Ground-state phase diagram of the hard-core lattice gas on the square-octagon lattice

The infinite square-octagon lattice consists of the integer points (x, y) with exactly one coordinate divisible by 3, with metric R² = x² + y². Each site has an occupation n = 0 or 1, and H = Σ V nᵢnⱼ − Σ μ nᵢ, counting each pair once, with couplings labelled by symmetry class. No two particles may form a pair of class 1, 2 or 3.

class | R² | example | pairs per site
1 | 1 | (1,0) to (2,0) | 1/2
2 | 2 | (1,0) to (0,1) | 1
3 | 4 | (−1,0) to (1,0) | 1/2
4 | 5 | (2,0) to (0,1) | 2
5 | 8 | (2,0) to (0,2) | 1
6′ | 9 | (0,1) to (3,1) | 1

Bound the ground-state energy per site, E₀, for all real V₄, V₅, V₆′ and μ.

With spatial averages θ = ⟨n⟩ and P = ⟨nᵢnⱼ⟩, the energy per site is E = −μθ + 2V₄P₄ + V₅P₅ + V₆′P₆′. An inequality that holds in every state of a small cluster can be averaged over all the cluster's symmetry images. That makes it a linear constraint on these moments in any configuration, periodic or not. Below, a, b, c, … are the values on a cluster's sites, in order, and brackets give the classes of their pairs.

On the triangle a (1,0), b (2,0), c (0,2) [ab excluded; ac in class 4; bc in 5], the integer N = a+b−c has ⟨N⟩ = θ and ⟨N²⟩ = 3θ − 2P₄ − 2P₅, so N(N−1) ≥ 0 gives L₁ = θ − P₄ − P₅ ≥ 0.
On the triangle a (1,0), b (0,1), c (3,1) [ab excluded; ac in 4; bc in 6′], (a+b−c)(a+b−c−1) ≥ 0 gives L₂ = θ − P₄ − P₆′ ≥ 0.
On (2,0), (0,1), (2,3) [ab in 4; bc in 5; ac in 6′], (a+b−c)(a+b−c−1) ≥ 0 gives L₃ = θ + P₄ − P₅ − P₆′ ≥ 0.
On the square a (0,−1), b (−1,0), c (1,0), d (0,1) [all pairs excluded], only one particle fits, so L₄ = 1 − 4θ ≥ 0.
On a (0,−1), b (−2,0), c (1,0), d (0,1) [ac, ad, cd excluded; ab, bd in 4; bc in a further class 6, with R² = 9], N = a−b+c+d has ⟨N⟩ = 2θ and ⟨N²⟩ = 4θ − 4P₄ − 2P₆, so N(N−1) ≥ 0 gives θ − 2P₄ − P₆ ≥ 0. On a (−1,0), b (1,0), c (2,0), d (0,2) [ab, bc excluded; ad, bd in 4; cd in 5; ac in 6], N = a+b+c−d has ⟨N⟩ = 2θ and ⟨N²⟩ = 4θ − 4P₄ − 2P₅ + 2P₆, so N(N−1) ≥ 0 gives θ − 2P₄ − P₅ + P₆ ≥ 0. Adding these two cancels P₆ and leaves L₅ = 2θ − 4P₄ − P₅ ≥ 0.
On a (0,−1), b (−1,0), c (1,0), d (2,0), e (0,1), f (0,2) [ab, ac, ae, bc, be, cd, ce, ef excluded; ad, bf in 4; df in 5], L₆ = ⟨ad(1−f) + f(1−a)(1−c)(1−d) + (1−a)(1−b)(1−c)(1−e)(1−f)⟩ = 1 − 4θ + 2P₄ − P₅ ≥ 0.
On a (−2,−3), b (−1,−3), c (1,−3), d (2,−3), e (−3,−2), f (0,−2), g (3,−2), k (−3,−1), l (0,−1), m (3,−1), o (−2,0), p (−1,0), r (1,0), s (2,0), t (−3,1), u (0,1), v (3,1), w (−3,2), β (0,2), γ (3,2), ζ (−2,3), η (−1,3), κ (1,3), ξ (2,3), add these lines, whose means follow the arrows:
  a + d + e + f + g + o + s + w + β + γ + ζ + ξ − 7(l + p + r + u) → −16θ
  −(af + df + eo + gs + ow + sγ + βζ + βξ) → −8P₄
  −(al + dl + ep + gr + pw + rγ + uζ + uξ) − 4(fo + fs + oβ + sβ) → −24P₅
  ao + ds + ef + fg + oζ + sξ + wβ + βγ → 8P₆′
  2(fu + lβ + or + ps) − (ac + bd + et + gv + kw + mγ + ζκ + ηξ) → 0, in class 6
  2(fβ + os) − (ad + ew + gγ + ζξ) → 0, in a further class 9, with R² = 16
Over 36,250 allowed states the least sum is −8, so L₇ = 1 − 2θ − P₄ − 3P₅ + P₆′ ≥ 0.
On a (0,−2), b (3,−2), c (0,−1), d (3,−1), e (−2,0), f (−1,0), g (1,0), k (2,0), l (4,0), m (5,0), o (0,1), p (3,1), r (0,2), s (3,2), t (−2,3), u (−1,3), v (1,3), w (2,3), β (4,3), γ (5,3), ζ (0,4), η (3,4), κ (0,5), ξ (3,5), add:
  2(g + k + o + p + r + s + v + w) + a + b + e + m + t + γ + κ + ξ → 24θ
  −(af + ag + bk + bl + ce + ck + dg + dm + eo + fr + gp + gr + ko + ks + ls + mp + ou + ov + pw + pβ + rt + rw + sv + sγ + tζ + uκ + vη + vκ + wζ + wξ + βξ + γη) → −32P₄
  −(ae + bm + gs + kr + ow + pv + tκ + γξ) − 2(ak + bg + er + ms + ot + pγ + vξ + wκ) → −24P₅
  ab + et + gv + kw + mγ + op + rs + κξ → 8P₆′
Over 49,664 allowed states the least sum is 0, so L₈ = 3θ − 4P₄ − 3P₅ + P₆′ ≥ 0.
On a cluster of 26 sites, optimized weights (not listed), checked on all 113,573 allowed states, give L₉ = 5 − 15θ + 2P₄ − 10P₅ + 3P₆′ ≥ 0.

These, with the obvious P₄ ≥ 0, P₅ ≥ 0 and P₆′ ≥ 0, enclose a polytope with 12 vertices. As E is linear, its least value at a vertex bounds E₀ from below.

vertex | k with Lₖ = 0 | θ | P₄ | P₅ | P₆′ | E
I | 2, 3, 4, 6 | 1/4 | 0 | 0 | 1/4 | (V₆′ − μ)/4
II | 1, 2, 3, 5, 8 | 0 | 0 | 0 | 0 | 0
III | 4, 5 | 1/4 | 1/8 | 0 | 0 | (V₄ − μ)/4
IV | 4, 6 | 1/4 | 0 | 0 | 0 | −μ/4
V | 1, 2, 3, 4, 5, 6 | 1/4 | 1/12 | 1/6 | 1/6 | (2V₄ + 2V₅ + 2V₆′ − 3μ)/12
VI | 1, 3, 6, 7, 8, 9 | 1/5 | 0 | 1/5 | 0 | (V₅ − μ)/5
VII | 2, 4, 5 | 1/4 | 1/8 | 0 | 1/8 | (2V₄ + V₆′ − 2μ)/8
VIII | 4, 5, 8 | 1/4 | 3/32 | 1/8 | 0 | (3V₄ + 2V₅ − 4μ)/16
IX | 1, 4, 5, 6, 7, 8, 9 | 1/4 | 1/12 | 1/6 | 1/12 | (2V₄ + 2V₅ + V₆′ − 3μ)/12
X | 4, 7, 8 | 1/4 | 1/12 | 5/36 | 0 | (6V₄ + 5V₅ − 9μ)/36
XI | 4, 7, 9 | 1/4 | 5/64 | 9/64 | 0 | (10V₄ + 9V₅ − 16μ)/64
XII | 4, 6, 9 | 1/4 | 5/72 | 5/36 | 0 | (5V₄ + 5V₅ − 9μ)/36

Periodic structures realize these:
I: particles only where x ≡ 2 mod 3 (4-site cell).
II: the empty lattice.
III: particles only at (2,0), (0,1), with periods (3,3), (3,−3) (8-site cell).
IV: particles only where 2x + 3y ≡ 1, 2 mod 6 (8-site cell).
V: particles only at (0,1), (1,3), (0,5), with periods (3,0), (0,9) (12-site cell).
VI: particles only at (4,0), (0,1), (2,3), (0,5), with periods (6,−3), (3,6) (20-site cell).
VII: particles only at (0,−4), (2,−3), (2,0), (−3,1), (0,1), (3,2), (1,3), (1,6), with periods (6,6), (6,−6) (32-site cell).
VIII: particles only at (3,−2), (2,0), (5,0), (0,1), (3,2), (−2,3), (1,3), (0,5), with periods (3,6), (9,−6) (32-site cell).
IX: particles only at (0,−2), (3,−2), (−2,0), (2,0), (5,0), (0,1), (3,2), (−2,3), (1,3), (5,3), (0,5), (3,5), with periods (6,9), (−6,9) (48-site cell).

No structure was found for X, XI or XII, so the bounds do not meet everywhere. At μ = 23, V₄ = 2, V₅ = −11, V₆′ = 4, for example, XII and IX give −7 ≤ E₀ ≤ −83/12, a gap of 1.2% of the range of the realized vertices' energies, −83/12 to 0. A realized vertex is a ground state wherever no adjacent vertex (in brackets) is lower, for example:
VII: V₆′ ≥ 2V₄ (I), 2μ ≥ 2V₄ + V₆′ (II), V₆′ ≤ 0 (III), 4V₅ + V₆′ ≥ 2V₄ (V).
VIII: 4μ ≥ 3V₄ + 2V₅ (II), V₄ ≥ 2V₅ (III), 2V₅ + 4V₆′ ≥ V₄ (IX), 2V₅ ≥ 3V₄ (X).
IX: 3μ ≥ 2V₄ + 2V₅ + V₆′ (II), V₆′ ≥ 0 (V), 2V₅ + 3μ ≥ 10V₄ + 5V₆′ (VI), V₄ ≥ 2V₅ + 4V₆′ (VIII), V₅ + 3V₆′ ≤ 0 (X), 2V₄ + 5V₅ + 16V₆′ ≤ 0 (XI), V₄ + V₅ + 3V₆′ ≤ 0 (XII).

The last table starts from the box in which each moment has its own range, and admits the Lₖ by cluster size. It counts the region's vertices and those that a structure realizes. The searches whose results were kept took 2 s.

inequalities | vertices | realized | relative volume
none | 16 | 1 | 5320
up to 3 sites | 6 | 1 | 369
up to 4 sites | 8 | 6 | 1.11
up to 6 sites | 8 | 7 | 1.01
up to 24 sites | 11 | 9 | 1.00003
up to 26 sites | 12 | 9 | 1.00000